Effective mass along ∇x from the ground state's density, in a simple cubic lattice with space group P4₁32

In the infinite continuum, H = −∇² + (∇²√ρ)/√ρ has ground state √ρ, where

ρ = 1 − 0.15 C₁ + 0.7 C₂
C₁ = sin(x + y) + sin(x − y) + cyclic
C₂ = cos x cos y cos z − sin x sin y sin z

For small k along ∇x the lowest band is φ|k|². Bound φ = m/m*, which is also a mean-field condensate's superfluid fraction at this density. “+ cyclic” adds the two images, under x → y → z → x, of all the terms before it in its sum.

Bounds are rounded outwards (lower ones down, upper ones up). Percentages come from the printed numbers.

For periodic u, the state √ρ exp(iκ(x + u)) has energy κ²J, where J = ⟨ρ|∇(x + u)|²⟩ is a mean over the cell. The best u is exact to order κ², so φ = min J. Subdividing the cell proves 0.15 ≤ ρ ≤ 1.95, so φ ≥ 0.15. By Cauchy–Schwarz, any conserved current also gives a lower bound. A uniform one gives φ ≥ 1/⟨1/ρ⟩ ≥ 0.75, and straight streamlines (Leggett) the mean of each line's harmonic mean, φ ≥ 0.80. At fixed x, ρ averages to 1, so no u(x) improves on φ ≤ 1.

Any u has a residual r = ∇·ρ∇(x + u), and correcting it would lower J by exactly ⟨r (−∇·ρ∇)⁻¹ r⟩. Replacing ρ there by its extremes puts the minimum between J − R/0.15 and J − R/1.95, where R = ⟨r (−∇²)⁻¹ r⟩. These 13 waves are needed, with −∇²f = tf:

wave | t | mean square
f₁ = cos x cos y − sin x sin z | 2 | 1/2
f₂ = cos x sin y sin z + sin x cos y cos z | 3 | 1/4
f₃ = sin y + cos z | 1 | 1
f₄ = cos 2x sin y − cos 2x cos z | 5 | 1/2
f₅ = sin x sin 2y + cos x sin 2z | 5 | 1/2
f₆ = cos 2y cos z − sin y cos 2z | 5 | 1/2
f₇ = cos 2x cos y sin z | 6 | 1/8
f₈ = cos x sin 2y cos z − sin x sin y sin 2z | 6 | 1/4
f₉ = sin 2x cos 2y + sin 2x cos 2z | 8 | 1/2
f₁₀ = cos 2x cos 2y cos z + cos 2x sin y cos 2z | 9 | 1/4
f₁₁ = sin 2x sin 2y sin z + sin 2x cos y sin 2z | 9 | 1/4
f₁₂ = cos x cos 2y sin 2z − sin x sin 2y cos 2z | 9 | 1/4
f₁₃ = cos 2x sin 2y sin 2z | 12 | 1/8

∇x·∇C₁ = 2 f₁ and ∇x·∇C₂ = −f₂. So u = 0 has r = −0.3 f₁ − 0.7 f₂ and R = 0.3²×(1/2)/2 + 0.7²×(1/4)/3 ≈ 0.06333, giving 0.577 ≤ φ ≤ 0.968, which gains nothing from below. Next vary u in f₁ and f₂.

−∇·(C₁∇f₁) = 6 f₇ + 3 f₈ + 2 f₉
−∇·(C₂∇f₁) = −(1/2) f₄ + (1/2) f₆ + f₁₀ − f₁₁
−∇·(C₁∇f₂) = (1/2) f₃ + (3/2) f₄ + (3/2) f₅ + (3/2) f₆ − (5/2) f₁₀ + (5/2) f₁₁ − (5/2) f₁₂
−∇·(C₂∇f₂) = f₉ + (3/2) f₁₃

With coefficients c₁ and c₂, J = 1 + 0.3 c₁ + 0.35 c₂ + c₁² + 0.75 c₂². Near its minimum, u = −0.15 f₁ − 0.23 f₂ has J ≈ 0.9367 and
r = −0.01 f₂ − 0.01725 f₃ − 0.10425 f₄ − 0.05175 f₅ + 0.00075 f₆ − 0.135 f₇ − 0.0675 f₈ + 0.116 f₉ + 0.19125 f₁₀ − 0.19125 f₁₁ + 0.08625 f₁₂ + 0.2415 f₁₃.
Then R ≈ 0.00592 (its largest parts being 18% from f₄, 17% from f₁₁ and 17% from f₁₀), so 0.897 ≤ φ ≤ 0.934. The best u has the symmetry of ∇x·∇ρ, and all such waves up to a cutoff give:

symmetrized waves in u | J ≤ | φ ≥ | φ ≤ | width/(1 − φ) | time
3 with t ≤ 3 | 0.937 | 0.897 | 0.934 | 52% | 1 ms
9 with t ≤ 6 | 0.935 | 0.904 | 0.933 | 41% | 0.8 ms
20 with t ≤ 11 | 0.9305 | 0.9221 | 0.9298 | 11% | 0.8 ms
44 with t ≤ 19 | 0.9291 | 0.9270 | 0.9290 | 2.8% | 1 ms
98 with t ≤ 33 | 0.92870 | 0.92844 | 0.92868 | 0.34% | 2 ms
221 with t ≤ 56 | 0.928641 | 0.928608 | 0.928639 | 0.043% | 4 ms
492 with t ≤ 97 | 0.9286331 | 0.9286306 | 0.9286329 | 0.0032% | 16 ms

So 1.0768517 ≤ m*/m ≤ 1.0768545. Second order in ρ − 1 gives 1 − 0.06333, which is provably too high, by about 11% of 1 − φ.

Changing the modulation gives:

ρ | second order | certified φ
1 − 0.075 C₁ + 0.35 C₂ | 0.9842 | [0.9837, 0.9838]
1 + 0.7 C₂ | 0.9592 | [0.9564, 0.9565]
1 − 0.15 C₁ | 0.9775 | [0.9767, 0.9768]